6 particles with the Coulomb repulsion 1/r in a periodic 3D cell

6 identical classical particles lie in a periodic cell of volume 6, which is a right prism over a 60° rhombus, with c/a = √(8/3). They and their images interact by v(r) = 1/r, in a uniform neutralizing background. Enclose e₀, the least value of the energy per particle e.

Bounds, including those on the frustration, are rounded outwards (lower ones down, upper ones up). Gaps come from the printed bounds.

The edges are 1.619, 1.619, 2.644, and the wave exp(2πik·x) with indices (n₁ n₂ n₃) has k² = q/62.898, where q = 32n₁² + 32n₂² + 9n₃² − 32n₁n₂. Take Ewald's split v = s + w with s = erfc(√π r)/r, and let a hat denote the Fourier transform. Then e = b + ½ Σ s(r) + ½ Σ m ŵ(k). The first sum is over a particle's partners and images, averaged over particles, and the second over k ≠ 0, with m = |Σ exp(2πik·x)|²/36. The constant is b = [−ŝ(0) − w(0)]/2 = −1.5. Both sums are nonnegative, and a particle's own images give 9.18×10⁻⁵, so e₀ ≥ −1.5000.

A Bravais lattice fits if its reciprocal basis has integer indices with determinant ±6. The best found are:
basis | q | first three r (partners) | ½ Σ s | ½ Σ m ŵ | e, at most
(1 0 2) (0 1 2) (1 1 −2) | 68, 68, 68 | 1.033 (6), 1.285 (6), 1.322 (2) | 0.0316448251 | 0.0349129720 | −1.433442202
(1 0 1) (0 1 2) (1 2 −1) | 41, 68, 105 | 0.839 (2), 1.033 (2), 1.068 (2) | 0.0605 | 0.0767 | −1.3628
(1 0 1) (1 0 −2) (1 2 1) | 41, 68, 105 | 0.809 (2), 1.033 (2), 1.134 (2) | 0.0674 | 0.0791 | −1.3535
(1 0 1) (1 0 −2) (1 2 0) | 41, 68, 96 | 0.809 (2), 0.997 (2), 1.285 (6) | 0.06850 | 0.07953 | −1.3519
None of 304 numerical descents beats the first.

Following Delsarte and Yudin, move a function g(x) = Σ g_k cos(2πk·x)/6 from the first sum to the second. Both stay nonnegative if g lies below s summed over images and g_k ≥ −ŵ(k), and the bound rises by [g₀ − g(0)]/2. Linear programs find g, and Taylor bounds on boxes prove the inequality. Gaps are relative to the 0.0666 between b and the upper bound. Unused waves have g_k = 0, so their ½ Σ m ŵ is dropped, which is listed for the best trial on the same scale. The relaxed (dual) optimum can give an unused wave an impossible m ≤ −0.002, and the first with k² < 5.5 is named.
q up to | waves | lower bound | gap | dropped | violated | seconds
9 | 2 | −1.4829 | 74% | 52% | m(1 1 0) = −0.25 | 0.3
41 | 22 | −1.4709 | 56% | 52% | m(0 0 3) = −0.49 | 0.2
68 | 34 | −1.44122 | 12% | 8.0% | m(0 0 3) = −0.49 | 0.08
144 | 98 | −1.433598 | 0.23% | 0.23% | – | 0.1 (second of two passes)
225 | 160 | −1.43344376 | 0.0023% | under 0.1% | – | 0.07 (second of two passes)
305 | 286 | −1.433442294 | 0.00014% | under 0.1% | – | 0.1
So −1.433442294 ≤ e₀ ≤ −1.433442202. The smallest gaps also reflect the solver's tolerance, which tightens from row to row.

Some waves of the best certificate, with m averaged over those related by symmetry (uncertified; 0 means zero within the solvers' tolerance):
indices | number | q | k | ŵ | ŵ + g_k | m, relaxed | m, trial
(0 0 1) | 2 | 9 | 0.378 | 1.42 | 1.33 | 0 | 0
(1 1 0) | 6 | 32 | 0.713 | 0.127 | 0.0225 | 0 | 0
(0 0 2) | 2 | 36 | 0.757 | 0.0921 | 0.0633 | 0 | 0
(1 1 1) | 12 | 41 | 0.807 | 0.0630 | 0.00018 | 0 | 0
(1 1 2) | 12 | 68 | 1.040 | 0.00986 | 0 | 0.50 | 0.50
(0 0 3) | 2 | 81 | 1.135 | 0.00432 | 0.00076 | 0 | 0
(2 1 0) | 6 | 96 | 1.235 | 0.00172 | 0 | 1 | 1
(2 1 1) | 12 | 105 | 1.292 | 0.00101 | 3.8×10⁻⁵ | 0 | 0
(1 1 3) | 12 | 113 | 1.340 | 0.000627 | 6.9×10⁻⁵ | 0 | 0

The infinite bcc crystal has e = −1.444230752. This cell provably frustrates it, by between 0.0107 and 0.0108 per particle.